Certified correlations of the spin-½ XYZ bond-alternating chain

Each cell n ∈ ℤ has spins aₙ and bₙ of length ½ (ħ = 1), and

H = Σₙ [−aˣₙbˣₙ − 0.5 aʸₙbʸₙ − 0.4 aᶻₙbᶻₙ + bˣₙaˣₙ₊₁ + 0.5 bʸₙaʸₙ₊₁ + 0.4 bᶻₙaᶻₙ₊₁].

Bound the mean of O = bᶻₙaᶻₙ₊₁, averaged over n, in every ground state, and then other correlations.

Bounds are rounded outwards (lower ones down, upper ones up). Widths come from the printed bounds.

The spectrum of O runs from −0.25 to 0.25. A matrix-product state of bond dimension χ = 48 has energy at most U = −0.5583 per cell. A ground state of H is a trial state for H + tΣₙO, so if that operator's energy is at least L(t), then t⟨O⟩ ≥ L(t) − U.

For t = 2, that operator is the sum of the translates of

K = −aˣ₁bˣ₁ − 0.5 aʸ₁bʸ₁ − 0.4 aᶻ₁bᶻ₁ + bˣ₁aˣ₂ + 0.5 bʸ₁aʸ₂ + 2.4 bᶻ₁aᶻ₂.

The sectors of K begin at −1.029 for even parity under Π(−1)^(s − m) and −1.029 for odd. The lowest is a root of 400λ⁴ − 421λ² + 50λ + 49. So ⟨O⟩ ≥ (−1.029 + 0.5583)/2 ≥ −0.236.

For t = −0.5, take

K = −aˣ₁bˣ₁ − 0.5 aʸ₁bʸ₁ − 0.4 aᶻ₁bᶻ₁ + bˣ₁aˣ₂ + 0.5 bʸ₁aʸ₂ − 0.1 bᶻ₁aᶻ₂.

The sectors of K begin at −0.5232 for even parity and −0.5232 for odd. So ⟨O⟩ ≤ (−0.524 + 0.5583)/(−0.5) ≤ −0.068.

Averaged over translations, any state's density matrix on the consecutive sites a₁, b₁, a₂, b₂, a₃, b₃, a₄, b₄ (written a₁…b₄) has equal marginals on its first and last six spins. Minimizing the energy over all such matrices, at round values of t picked with hindsight from the optimization below, gives:

t | L(t) | ⟨O⟩
−0.5 | −0.513 | ≤ −0.090
−0.2 | −0.5385 | ≤ −0.099
−0.1 | −0.5512 | ≤ −0.071
0.2 | −0.5996 | ≥ −0.207
0.5 | −0.659 | ≥ −0.202
1 | −0.769 | ≥ −0.211

With t optimized for each side, and shown rounded, the interval closes as follows. Each row rests on separate certificates, which are not printed. Widths are fractions of the operator's spectral range.

best cluster tried of each length, by L(0) | L(0) | best t (lower, upper) | ⟨O⟩ | width | time
a₁b₁a₂ | −0.594 | 1.8, −0.62 | −0.236 to −0.073 | 33% | 0.04 s
a₁…b₂ | −0.594 | 1.8, −0.62 | −0.236 to −0.073 | 33% | 0.05 s
a₁…a₃ | −0.573 | 0.626, −0.388 | −0.213 to −0.091 | 24% | 0.07 s
a₁…b₃ | −0.572 | 0.6163, −0.38 | −0.212 to −0.091 | 24% | 0.1 s
a₁…a₄ | −0.5658 | 0.37, −0.276 | −0.200 to −0.102 | 20% | 0.2 s
a₁…b₄ | −0.5658 | 0.37, −0.276 | −0.200 to −0.102 | 20% | 1 s

Without any U, a₁…b₄ allows −0.25 to 0.25; with U = −0.49999 (χ = 1), −0.249 to 0.001; with U = −0.5536 (χ = 2), −0.211 to −0.087.

The same method bounds other means. The last two columns, from the density matrix that gives L(0) and from the trial state, are uncertified.

operator | spectral range | proved on a₁…b₄ | width | at L(0) | trial state
aˣₙbˣₙ | 0.5 | 0.116 to 0.213 | 19% | 0.169 | 0.172
aʸₙbʸₙ | 0.5 | −0.021 to 0.063 | 17% | 0.020 | 0.020
aᶻₙbᶻₙ | 0.5 | −0.042 to 0.040 | 16% | −0.0004 | −0.001
bˣₙaˣₙ₊₁ | 0.5 | −0.25 to −0.234 | 3.2% | −0.247 | −0.247
bʸₙaʸₙ₊₁ | 0.5 | −0.202 to −0.103 | 20% | −0.156 | −0.144
bᶻₙaᶻₙ₊₁ | 0.5 | −0.200 to −0.102 | 20% | −0.154 | −0.143
aˣₙaˣₙ₊₁ | 0.5 | −0.213 to −0.117 | 19% | −0.169 | −0.173
aᶻₙaᶻₙ₊₁ | 0.5 | −0.048 to 0.017 | 13% | −0.015 | −0.014
aʸₙaʸₙ₊₁ | 0.5 | −0.059 to 0.011 | 14% | −0.023 | −0.021

The signs of ⟨aʸₙbʸₙ⟩, ⟨aᶻₙbᶻₙ⟩, ⟨aᶻₙaᶻₙ₊₁⟩ and ⟨aʸₙaʸₙ₊₁⟩ stay open.